Moment hierarchy for a compass-type model on the pyrochlore lattice

Spins 1/2 with Pauli matrices σ = (X, Y, Z) sit on the infinite pyrochlore lattice (corner-sharing tetrahedra). Its 3D cell has four sites (A1 to A4), and A2(0,0,−1) is A2 shifted by (0,0,−1) cells. Each cell's twelve bonds are equivalent, with K = 1: x-bonds A1–A2, A1–A2(0,0,−1), A3–A4, A3–A4(−1,1,0); y-bonds A1–A3, A1–A3(1,0,0), A2–A4, A2–A4(0,1,1); z-bonds A1–A4, A1–A4(0,1,0), A2–A3, A2–A3(1,0,1).
H = Σ K σᵞᵢσᵞⱼ counts each bond once. Here γ is the bond's own axis. Bound the ground-state energy per site, e.

Bounds are rounded outwards (lower ones down, upper ones up). Gaps and percentages come from the printed numbers.

Let k be the mean of ⟨σᵞσᵞ⟩ over the bonds. Then e = 3k. A symmetry that permutes the bonds' axes permutes X, Y and Z with them, by a rotation that includes time reversal if the permutation is odd. Squares give a first bound. Products are symmetrized, so that anticommuting strings cancel, and a string outside H is bounded by ±1.
Call A1 site 0 and A2, A2(0,0,−1), A3, A3(1,0,0), A4, A4(0,1,0) sites 1 to 6, with T₁ = X₀X₁+X₀X₂+Y₀Y₃+Y₀Y₄+Z₀Z₅+Z₀Z₆. For V = 3.5 + T₁,
  0 ≤ V² = 12.25 + 7T₁ + T₁².
On average T₁ = 6k and T₁² ≤ 12, so 42k ≥ −24.25.
Multiplying by 1/14 gives e ≥ −1.7322.

Any state bounds e from above. These repeat a unit along the given cell vectors, perhaps with commuting or disjoint gates on top, so that interval arithmetic can evaluate them on the infinite lattice.
optimized unit | repeated by | e ≤
four unentangled spins | (1,0,0) (0,1,0) (0,0,1) | −1 + 10⁻⁶
four spins with 12 commuting gates exp(−iθSᶻSᶻ), one a bond, in local axes | (1,0,0) (0,1,0) (0,0,1) | −1.2311
one 16-site cluster | (1,1,1) (1,0,2) (1,−1,−1) | −1.1606
one 16-site cluster joined by four 4-site gates | (1,1,1) (1,0,2) (1,−1,−1) | −1.2496

The matrix ⟨P†Q⟩ over any list of operators is positive semidefinite in every state. A ground state averaged over symmetries keeps its energy, so entries can be equated under translations and 48 point operations, and many vanish or coincide by spin symmetries and time reversal. Optimizing over the remaining entries, or moments, is a semidefinite program, whose dual certificate is verified in interval arithmetic. The list is centred on A1, with 1 included, and reach is the sum of an operator's sites' distances from the centre, in bonds. For example, with A1, A2, A3, A4 as sites 0 to 3, the matrix's real part includes
P \ Q | X₀ | X₁ | iY₀Z₃ | iZ₀Y₂
X₀ | 1 | k | −k | k
X₁ | k | 1 | 0 | 0
iY₀Z₃ | −k | 0 | 1 | 0
iZ₀Y₂ | k | 0 | 0 | 1

rung | operators added (how many) | moments | e ≥ | relative gap to −1.2496 | seconds
1 | X, Y, Z to reach 1 (21); H's own bond strings to reach 1 (6) | 2 | −1.7321 | 39% | <0.1
2 | X, Y, Z to reach 4 (453); H's own bond strings to reach 6 (168) | 178 | −1.7321 | 39% | 0.5
3 | other Pauli strings on bonds to reach 8 (2880) | 268 | −1.4203 | 14% | 0.6
4 | products of spins two steps apart to reach 4 (1107) | 638 | −1.3862 | 11% | 1
5 | three-spin products to reach 3 (945) | 751 | −1.3620 | 9.0% | 2
6 | products of spins two steps apart to reach 6 (4077); three-spin products to reach 5 (2403) | 2335 | −1.3571 | 8.6% | 19
Three-spin products live on connected triples.

Starting from rung 5's −1.3620, each group of operators is either dropped or extended by one shell, and the extensions' gains were used to choose rung 6:
operators | e ≥ if dropped | next reach (how many) | moments | e ≥ if extended
X, Y, Z | −1.3888 | not run | – | –
H's own bond strings | −1.3636 | 7 (270) | 929 | −1.3618
other Pauli strings on bonds | −1.3926 | not run | – | –
products of spins two steps apart | −1.3817 | 5 (2511) | 962 | −1.3613
three-spin products | −1.3862 | 4 (1917) | 1279 | −1.3605
Dropping other Pauli strings on bonds costs most, 0.0306 or 27% of that rung's gap. Of the extensions that were run, that of three-spin products gains most, 0.0015 or 1.3% of that rung's gap.

Rung 6 raises the −1.7322 worked out above to −1.3571, with a separate certificate that isn't printed. So −1.3571 ≤ e ≤ −1.2496, which is 0.2496 to 0.3571 below the unentangled state's −1. Diagonalizing 16 sites with periods (1,1,1) (1,−1,1) (1,−1,−1) gives an uncertified −1.3671, which the lower bound rules out for the infinite lattice.